Heat-bath dynamics of an Ising chain with second-neighbour coupling

Each site of an infinite chain has a spin + or −. A configuration's weight has a factor 4 for each pair of equal neighbours, 1/3 for each equal pair at distance 2 and 4 for each + spin. At rate 1 each site is redrawn given all the others. Bound the generator's gap Δ in equilibrium.

All bounds are rounded outwards (lower ones down, upper ones up), and net rates are rounded down. The percentage width comes from the printed bounds, as does the percentage after “at least”, which is rounded down.

Minus the generator is H = Σhᵢ, with projectors hᵢ = 1 − (conditional average over site i). In each context, with a dot for that site, the odds of +:− are
64:9 in ++·++
64:1 in ++·+− −+·++
4:9 in ++·−+ +−·++
4:1 in ++·−− +−·+− −+·−+ −−·++
1:36 in +−·−+
1:4 in +−·−− −−·−+
576:1 in −+·+−
36:1 in −+·−− −−·+−
9:4 in −−·−−

Path coupling gives Δ ≥ κ if a one-site difference between two copies always heals faster, by κ, than it spreads. It spreads to a neighbour at the difference of that neighbour's two flip rates. The worst contexts, one for each net rate:
context | healing rate | spreading rates at offsets −2,−1,1,2 | net
++++·+−−+ | 1 | 512/4745, 540/949, 3/5, 32/65 | −10/13
++−+·−−−− | 1 | 512/4745, 3/5, 3/5, 32/65 | −0.801
+++−·+−−+ | 1 | 32/65, 540/949, 135/481, 32/65 | −0.835
++−−·−−+− | 1 | 32/65, 3/5, 3/5, 32/185 | −0.866
++−−·−−++ | 1 | 32/65, 3/5, 3/5, 32/65 | −77/65
So it fails.

H² is H plus anticommutators, and only nearby ones can be negative. They obey {hᵢ,hⱼ} ≥ −c(hᵢ + hⱼ), with c the largest canonical correlation below 1 between the two sites, given the rest. The leading cases at each distance, one for each nonzero value:
context | joint weights | c²
++··++ | [[256,36], [36,81]] | 19440²/(292·117·292·117) = 0.324
++··+− | [[256,4], [36,9]] | 2160²/(260·45·292·13) = 0.105
++··−+ | [[64,144], [1,36]] | 2160²/(208·37·65·180) = 0.0518
++··−− | [[64,16], [1,4]] | 240²/(80·5·65·20) = 36/325
+−··−+ | [[4,1], [1,4]] | 15²/(5·5·5·5) = 9/25
+−··−− | [[36,1], [9,4]] | 135²/(37·13·45·5) = 81/481
−−··−− | [[324,9], [9,4]] | 1215²/(333·13·333·13) = 0.0788
++·+·++ | [[4096,576], [576,9]] | 294912²/(4672·585·4672·585) = 262144/22515025
++·+·−+ | [[256,576], [36,9]] | 18432²/(832·45·292·585) = 16384/308425
++·+·−− | [[256,64], [36,1]] | 2048²/(320·37·292·65) = 16384/877825
++·−·++ | [[16,36], [36,9]] | 1152²/(52·45·52·45) = 1024/4225
++·−·+− | [[16,4], [36,1]] | 128²/(20·37·52·5) = 1024/12025
+−·+·+− | [[256,4], [576,1]] | 2048²/(260·577·832·5) = 16384/2437825
+−·−·+− | [[4,1], [144,4]] | 128²/(5·148·148·5) = 1024/34225
So c ≤ 3/5 and 32/65 at distances 1 and 2: H² ≥ (1 − 2Σc)H has coefficient −77/65 and fails.

The transfer matrix on ++, +−, −+, −− is [[16,3,0,0], [0,0,4,12], [48,1,0,0], [0,0,12,4]]/3. From 81x⁴ − 540x³ + 540x² − 1920x − 16384 = 0 its top eigenvalue is 6.833, with left vector (1, 0.1509, 0.09372, 0.1098) and right (1, 1.499, 2.415, 1.756). Unrounded, these give P(+++) = 0.47438, P(++−) = 0.13337, P(+−+) = 0.04322, P(+−−) = 0.09431, P(−++) = 0.13337, P(−+−) = 0.00417, P(−−+) = 0.09431, P(−−−) = 0.02287.

Upper bounds. A test function Σₓe^(ikx)uₓ gives Δ ≤ f/S, its Dirichlet form over its variance, per site. Below, [w] is 1 where the string w occurs and 0 elsewhere. For u = spin at k = π/3, f sums probability × rate × |change|² over one direction of each move that contributes: ++(−→+)++ 0.04064 × 64/73 × 4; ++(−→+)+− 0.001270 × 64/65 × 4; ++(−→+)−+ 0.07361 × 4/13 × 4; ++(−→+)−− 0.01785 × 4/5 × 4; −+(−→+)++ 0.001270 × 64/65 × 4; −+(−→+)+− 0.00003966 × 576/577 × 4; −+(−→+)−+ 0.002299 × 4/5 × 4; −+(−→+)−− 0.0005575 × 36/37 × 4; +−(−→+)++ 0.07361 × 4/13 × 4; +−(−→+)+− 0.002299 × 4/5 × 4; +−(−→+)−+ 0.01481 × 1/37 × 4; +−(−→+)−− 0.003591 × 1/5 × 4; −−(−→+)++ 0.01785 × 4/5 × 4; −−(−→+)+− 0.0005575 × 36/37 × 4; −−(−→+)−+ 0.003591 × 1/5 × 4; −−(−→+)−− 0.0008707 × 9/13 × 4. S is the Fourier sum of the covariances at all distances, and both come from unrounded values. The best few distinct bounds from each length of string, with k the best multiple of π/2 or π/3 for each u:
u | mean | covariance at distance 0, 1, … | k | S | f | Δ ≤
spin | 0.491 | 0.759, 0.209, −0.151 | π/3 | 1.356 | 0.4769 | 0.352
[++] | 0.608 | 0.238, 0.105, 0.000919 | π/3 | 0.44913 | 0.19313 | 0.431
[−−] | 0.117 | 0.103, 0.00914, −0.00927 | π/3 | 0.1465 | 0.08594 | 0.587
[+++] | 0.474 | 0.249, 0.145, 0.0640 | π/3 | 0.362 | 0.224 | 0.619
[++−] | 0.133 | 0.116, −0.0178, −0.0178 | π/3 | 0.130 | 0.0811 | 0.624
[++−−] | 0.0915 | 0.0831, −0.00836, −0.00836, −0.00836 | π/3 | 0.0996 | 0.0673 | 0.676
Optimizing u on 3, 4, 5, 7, 9 sites (4, 8, 16, 64, 256 parameters, 0.9 s) gives Δ ≤ 0.339, 0.3341, 0.3331, 0.3327, 0.3327 at k = 3π/8.

Lower bounds. Let εₘ be the least nonzero level of m consecutive terms with the worst fixed boundary. Terms more than 2 apart commute, so their products are ≥ 0, and ‖h‖ ≤ 1. Squaring the block and adding its translates, as Knabe did, then gives Δ ≥ (mεₘ − 2²)/(m − 2), which no length below makes positive. A semidefinite program also finds a γ for which H² − γH splits into positive m-term pieces and positive distant products, so Δ ≥ γ.
m | largest matrix | εₘ ≥ | that boundary | unknowns in the program | γ | seconds
3 | 8 | 0.4292 | ++…++ | 96 | 0.239 | 0.09
4 | 16 | 0.4188 | ++…−− | 448 | 0.310 | 0.2
5 | 32 | 0.3739 | ++…++ | 1920 | 0.321 | 2
6 | 64 | 0.3753 | ++…+− | 7936 | 0.3281 | 72
7 | 128 | 0.3673 | ++…++ | – | not run | 0.09
8 | 256 | 0.3595 | ++…++ | – | not run | 0.4

So 0.3281 ≤ Δ ≤ 0.3327, a width of 1.4% of the upper bound. The level ε₈ exceeds Δ by at least 8.0%.